He₂³⁺ along a magnetic field of 4.7e7 T

Nuclei of charges 2 and 2 are fixed on the z axis at −0.25 and 0.25, at distances r₁ and r₂ from the electron. In atomic units the nonrelativistic electron has H = ½(p + A)² − 100 − 2/r₁ − 2/r₂, with A = 100(−y, x, 0), so B = 200, and the lowest Landau level is at 0. In the 3D continuum, enclose E, the second level with L_z = −1.

Bounds, including those on constants and percentages, are rounded outwards (lower ones down, upper ones up), as are the least and greatest depths. Gaps and percentages come from the printed numbers.

The Landau level n costs 200n. Let Vₙ(z) be the attraction's element between levels 0 and n. A unit charge at the origin has V₀ = 10·[(1 − 2ζ²)g + 2ζ]/2, with ζ = 10·|z| and g = √π exp(ζ²) erfc ζ. That peaks at ½√(100π) ≤ 8.87, where (Vₙ/V₀)² = 1/8, 3/64 and 25/1024 for n = 1, 2, 3, and falls as 1/|z| − 0.01/|z|³. On n ≥ 1, a computed matrix norm gives 1/r ≤ 0.73n√B, so the attraction uses at most 4·0.73/√200 ≤ 0.21 of those levels' cost. Completing the square on them puts E between the second levels of the 1D wells V₀ (of all the nuclei) and
  W = V₀ + Y/0.79,  Y = Σ Vₙχₙ over all n ≥ 1.
Freezing z gives χₙ = Vₙ/(200n), and Schur's test allows the smoothed χₙ = (200n + ½p_z²)⁻¹Vₙ. The table's Y is summed from unrounded Vₙ.
z | axial attraction | V₀ | V₁ | V₂ | frozen Y | smoothed Y
0 | 16.0 | 14.1 | 1.06 | 0.18 | 0.0058 | 0.0075
0.25 | ∞ | 21.6 | 6.36 | 3.8 | 0.27 | 0.20
0.275 | 83.8 | 20.6 | 5.62 | 3.2 | 0.20 | 0.16
0.3 | 43.6 | 19.0 | 4.41 | 2.2 | 0.11 | 0.10
0.35 | 23.3 | 15.7 | 2.52 | 0.93 | 0.034 | 0.038
0.45 | 12.9 | 11.1 | 0.881 | 0.18 | 0.0040 | 0.0051
0.75 | 6.00 | 5.83 | 0.110 | 0.0061 | 6.0e-5 | 6.7e-5
2.25 | 1.80 | 1.80 | 0.00265 | 1.1e-5 | 3.5e-8 | 3.5e-8

The nodes of u″ = −q²u, q² = 2(depth + ε), count the levels below ε. Take ε = −9.27 with the frozen W's greatest depth in each step, and ε = −6.71 with V₀'s least. Start from u(0) = 0, by symmetry, and carry q and u′/u unrounded.
z | greatest | q | final u′/u | least | q | final u′/u
0 to 0.16 | 17.7 | 4.11 | 5.32 | 14 | 3.82 | 5.45
0.16 to 0.22 | 21 | 4.84 | 2.92 | 17.5 | 4.65 | 3.09
0.22 to 0.28 | 22 | 5.05 | 1.14 | 20.3 | 5.21 | 1.18
0.28 to 0.32 | 20.6 | 4.76 | 0.208 | 17.5 | 4.65 | 0.288
0.32 to 0.36 | 17.7 | 4.11 | −0.468 | 15 | 4.07 | −0.377
0.36 to 0.4 | 15.2 | 3.44 | −0.964 | 13 | 3.55 | −0.897
0.4 to 0.45 | 13.1 | 2.77 | −1.42 | 11 | 2.93 | −1.39
0.45 to 0.52 | 11.2 | 1.96 | −1.88 | 9.15 | 2.21 | −1.93
0.52 to 0.62 | 9.18 | 0.424i | −2.29 | 7.31 | 1.10 | −2.54
0.62 to 0.8 | 7.34 | 1.96i | −2.68 | 5.41 | 1.61i | −3.74
Beyond 0.8 the depths 5.43 and 0 add a node if u′/u < −2.77 and −3.66. With 0 and 1 nodes in z > 0, −9.27 ≤ E ≤ −6.71.

With fine steps, and χ₁ to χ_N smoothed and used in the trial f(z)(|0⟩ + Σχₙ|n⟩):
N | lower | upper | gap/binding | seconds
0 | −8.157 | −8.091 | 0.81% | 0.5
1 | −8.150 | −8.125 | 0.31% | 0.4
3 | −8.149 | −8.131 | 0.22% | 0.4
10 | −8.149 | −8.133 | 0.20% | 0.4
40 | −8.149 | −8.133 | 0.20% | 0.4
Relative gaps use the electron's binding energy at the best upper bound, 8.133, or about 221 eV. The adiabatic approximation, which keeps V₀ alone, has its level between −8.092 and −8.091. So the fine steps account for a gap of at most 0.013%, and that approximation misses between 0.50% and 0.72% of the binding.

The adiabatic state has ⟨V₀⟩ ≈ 13.1 and √⟨z²⟩ ≈ 0.492 (uncertified), and rms distance from the axis √(4/200) ≈ 0.141.

At spacing R the nuclei repel with 4/R:
R | E from | to | total from | to
0.125 | −5.86 | −5.84 | 26.14 | 26.16
0.25 | −6.50 | −6.48 | 9.50 | 9.52
0.375 | −7.35 | −7.33 | 3.31 | 3.34
0.5 | −8.15 | −8.13 | −0.15 | −0.13
0.75 | −9.16 | −9.13 | −3.83 | −3.79
1 | −9.51 | −9.48 | −5.51 | −5.48
2 | −9.23 | −9.21 | −7.23 | −7.21
These points don't bracket a minimum. A lone He⁺ with L_z = −1 has its lowest level between −8.24 and −8.22, below every total here.